Temple and Lehmann bounds for a rounded exponential well in the s wave

In the continuum in three dimensions, H = −∇² + V(r) (ħ = 1, mass ½), with V(r) = −(1 + r)e^(−r). Bound the lowest level E with ℓ = 0, using N-term polynomials in r times r e^(−0.4r) or in r² times r e^(−0.06r²) as reduced radial functions. Errors are relative to the binding energy.

Bounds are rounded outwards (lower ones down, upper ones up). Errors and the gap come from the printed numbers.

Temple's bound, E ≥ ⟨H⟩ − σ²/(ρ − ⟨H⟩) with σ² = ⟨H²⟩ − ⟨H⟩², follows from (H − E)(H − ρ) ≥ 0. It needs a ρ above ⟨H⟩ and no higher than the rest of this sector's spectrum. Bargmann's limit on the number of levels, ∫ r max(−V, 0) dr ≈ 3.000, doesn't exclude a second one, but a validated node count does, so ρ = 0. For reference, node counting gives −0.0785683 < E < −0.0785682. The tables give the N-term Ritz upper bound, that state's variance and Temple bound, and Lehmann's lower bound. Brackets give errors from the middle of the node count's interval.

For u = r e^(−0.4r), Hu/u = 0.8/r − 0.16 − e^(−r) − r e^(−r). ⟨1/r⟩ = 2/5 = 0.4, ⟨e^(−r)⟩ = 64/729 ≈ 0.08779150 and ⟨r e^(−r)⟩ = 320/2187 ≈ 0.1463192, so ⟨H⟩ ≈ −0.0741107. The square is 0.64/r² − 0.256/r + 0.0256 − 1.6e^(−r)/r − 1.28e^(−r) + 0.32r e^(−r) + e^(−2r) + 2r e^(−2r) + r²e^(−2r), so ⟨H²⟩ ≈ 0.20480 − 0.10240 + 0.02560 − 0.12642 − 0.11237 + 0.04682 + 0.02332 + 0.04998 + 0.03570 ≈ 0.04503 and σ² ≈ 0.03954. Temple subtracts 0.03954/0.07411 ≈ 0.5335.
With u normalized and ru added, the matrices of 1, H and H² are S ≈ [[1, 3.75], [3.75, 18.75]], H ≈ [[−0.0741107, −0.271473], [−0.271473, −0.228358]] and G ≈ [[0.0450315, −0.0772492], [−0.0772492, 0.600606]]. From the unrounded entries, Ritz's equation is λ² − 0.0891975λ − 0.0121117 ≈ 0. Lehmann's bound, the best Temple bound in the span, is the root below ρ of det(G − ρH − λ(H − ρS)), here λ² − 1.70390λ − 0.371276 ≈ 0.
N | Ritz | its σ² | its Temple bound | Lehmann
1 | −0.0741 (5.7%) | 0.0395 | −0.608 (674%) | −0.608 (674%)
2 | −0.0741 (5.7%) | 0.0424 | −0.647 (723%) | −0.196 (149%)
3 | −0.0748 (4.8%) | 0.0300 | −0.476 (506%) | −0.1613 (105%)
4 | −0.0768 (2.3%) | 0.01167 | −0.229 (191%) | −0.0963 (23%)
6 | −0.07841 (0.20%) | 0.000340 | −0.0828 (5.4%) | −0.0812 (3.3%)
8 | −0.078553 (0.019%) | 0.000668 | −0.0871 (11%) | −0.0809 (3.0%)
At N = 8 (40 ms), the Ritz state's innermost 1% of probability carries 92% of σ², and its outermost 1% carries under 1%.

For u = r e^(−0.06r²), Hu/u = 0.36 − 0.0144r² − e^(−r) − r e^(−r). ⟨r²⟩ = 25/2 = 12.5, ⟨e^(−r)⟩ ≈ 0.08201210 and ⟨r e^(−r)⟩ ≈ 0.1564602, so ⟨H⟩ ≈ −0.0584723. The square is 0.1296 − 0.010368r² + 0.00020736r⁴ − 0.72e^(−r) − 0.72r e^(−r) + 0.0288r²e^(−r) + 0.0288r³e^(−r) + e^(−2r) + 2r e^(−2r) + r²e^(−2r), so ⟨H²⟩ ≈ 0.1296000 − 0.1296000 + 0.0540000 − 0.0590487 − 0.1126513 + 0.0107491 + 0.0303128 + 0.0175053 + 0.0439732 + 0.0355944 ≈ 0.020435 and σ² ≈ 0.017016. Temple subtracts 0.017016/0.058472 ≈ 0.2910.
Adding r²u gives S ≈ [[1, 12.5], [12.5, 260.417]], H ≈ [[−0.0584723, −0.675762], [−0.675762, 18.7974]] and G ≈ [[0.0204348, 0.278488], [0.278488, 14.5047]]. From the unrounded entries, Ritz's equation is λ² − 0.196457λ − 0.0149355 ≈ 0. Lehmann's is λ² − 0.0563214λ − 0.140666 ≈ 0.
N | Ritz | its σ² | its Temple bound | Lehmann
1 | −0.0584 (26%) | 0.0170 | −0.350 (345%) | −0.350 (345%)
2 | −0.0585 (26%) | 0.01695 | −0.349 (344%) | −0.348 (343%)
3 | −0.0747 (4.9%) | 0.006288 | −0.1589 (102%) | −0.1511 (92%)
4 | −0.0748 (4.8%) | 0.00579 | −0.1523 (94%) | −0.1431 (82%)
6 | −0.07758 (1.3%) | 0.00230 | −0.1073 (37%) | −0.1030 (31%)
8 | −0.07824 (0.42%) | 0.00102 | −0.0913 (16%) | −0.0894 (14%)
At N = 8 (1.2 s), the Ritz state's innermost 1% of probability carries 22% of σ², and its outermost 1% carries 7%.

With ρ = 0, the tables give at best −0.0809 ≤ E ≤ −0.078553, a gap of 3.0%.